Energy bounds for the spin-½ Heisenberg chain with bonds from the substitution A → AB, B → AAAB

An infinite chain has spins Sₙ of length ½ (ħ = 1). A bond of type A adds 0.25 Sₙ·Sₙ₊₁ to H, and one of type B adds Sₙ·Sₙ₊₁. The letters are those of the infinite word that A → AB, B → AAAB generates. Bound the ground-state energy per site, e.

Bounds are rounded outwards (lower ones down, upper ones up). Gaps come from the printed bounds.

The word begins ABAAABABABABAAABABAAABAB. The letter counts transform by [[1, 3], [1, 1]], with leading eigenvalue 1 + √3, so A and B have frequencies (3 − √3)/2 and (−1 + √3)/2. Counting longer words in the substituted ones gives theirs likewise. Share each term equally among the windows of three spins that hold it. H is the sum of the windows' operators, so e is at least the mean of their lowest levels.

bonds | frequency | operator | lowest level
AA | 2 − √3 | 0.125 S₁·S₂ + 0.125 S₂·S₃ | −0.125
AB | (−1 + √3)/2 | 0.125 S₁·S₂ + 0.5 S₂·S₃ | −(5 + 2√13)/32 ≈ −0.3816
BA | (−1 + √3)/2 | 0.5 S₁·S₂ + 0.125 S₂·S₃ | −(5 + 2√13)/32 ≈ −0.3816

So e ≥ −0.3129.

On four spins equal shares give −0.3178. Shares may depend on the word, if they still add up along the chain. These optimized and rounded ones do better:

bonds | frequency | operator | lowest level
AAA | (2 − √3)/2 | 0.05 S₁·S₂ + 0.15 S₂·S₃ + 0.05 S₃·S₄ | −(5 + 2√7)/80 ≈ −0.1286
AAB | (2 − √3)/2 | 0.05 S₁·S₂ + 0.2 S₂·S₃ + 0.5 S₃·S₄ | −(15 + 2√93)/80 ≈ −0.4286
ABA | (−1 + √3)/2 | 0 | 0
BAA | (2 − √3)/2 | 0.5 S₁·S₂ + 0.2 S₂·S₃ + 0.05 S₃·S₄ | −(15 + 2√93)/80 ≈ −0.4286
BAB | (−3 + 2√3)/2 | 0.5 S₁·S₂ + 0.25 S₂·S₃ + 0.5 S₃·S₄ | −(5 + 2√13)/16 ≈ −0.7632

So e ≥ −0.3092.

On five spins equal shares give −0.3086. These optimized and rounded ones do better:

bonds | frequency | operator | lowest level
AAAB | (2 − √3)/2 | 0.02 S₁·S₂ + 0.08 S₂·S₃ + 0.04 S₃·S₄ + 0.02 S₄·S₅ | −0.0802
AABA | (2 − √3)/2 | 0.04 S₁·S₂ + 0.12 S₂·S₃ + 0.48 S₃·S₄ + 0.07 S₄·S₅ | −0.3985
ABAA | (2 − √3)/2 | 0.08 S₁·S₂ + 0.48 S₂·S₃ + 0.14 S₃·S₄ + 0.05 S₄·S₅ | −0.4090
ABAB | (−3 + 2√3)/2 | 0.08 S₁·S₂ + 0.48 S₂·S₃ + 0.06 S₃·S₄ + 0.02 S₄·S₅ | −0.3795
BAAA | (2 − √3)/2 | 0.02 S₁·S₂ + 0.02 S₂·S₃ + 0.08 S₃·S₄ + 0.01 S₄·S₅ | −0.0761
BABA | (−3 + 2√3)/2 | 0.02 S₁·S₂ + 0.04 S₂·S₃ + 0.48 S₃·S₄ + 0.07 S₄·S₅ | −0.3778

So e ≥ −0.3049.

From above, cut the chain into blocks in symmetrized ground states, so that cut bonds average to zero. For example, open blocks have ground energies −0.188 for A, −0.750 for B, −0.404 for AAA, −0.948 for AAB, −0.808 for ABA and −1.506 for BAB. Optimized cuts give e ≤ −0.2995 for blocks of up to 2 spins, −0.3016 for 4, −0.3026 for 6, −0.30294 for 8, −0.30299 for 10, −0.30321 for 12 and −0.30328 for 14. With up to six, the main blocks are BAAAB (80% of the spins) and BAB (20%). After 7 substitutions A and B become blocks of 896 and 1552 spins that tile the chain with the frequencies of A and B. On them, matrix-product states of bond dimension 16 have energies of at most −271.61 and −470.89, so the mean energy over the mean length gives e ≤ −0.30327.

In the optimized lower bounds below, each window may pass to the next any operator on their common spins, which can beat the shares printed above. A gap is the distance to −0.30328, as a fraction of |e| ≈ 0.30328.

spins | words | equal shares | gap | optimized | gap | time
3 | 3 | −0.3129 | 3.2% | −0.3129 | 3.2% | 0.05 s
4 | 5 | −0.3178 | 4.8% | −0.3088 | 1.8% | 0.1 s
5 | 6 | −0.3086 | 1.8% | −0.3046 | 0.44% | 0.2 s
6 | 7 | −0.3090 | 1.9% | −0.3044 | 0.37% | 0.3 s
7 | 8 | −0.3070 | 1.2% | −0.30394 | 0.22% | 0.5 s
8 | 10 | −0.3068 | 1.2% | −0.30393 | 0.21% | 2 s

Hence −0.30393 ≤ e ≤ −0.30328. The lower bound comes from the optimized windows of eight spins in this table, by a separate certificate that is not printed.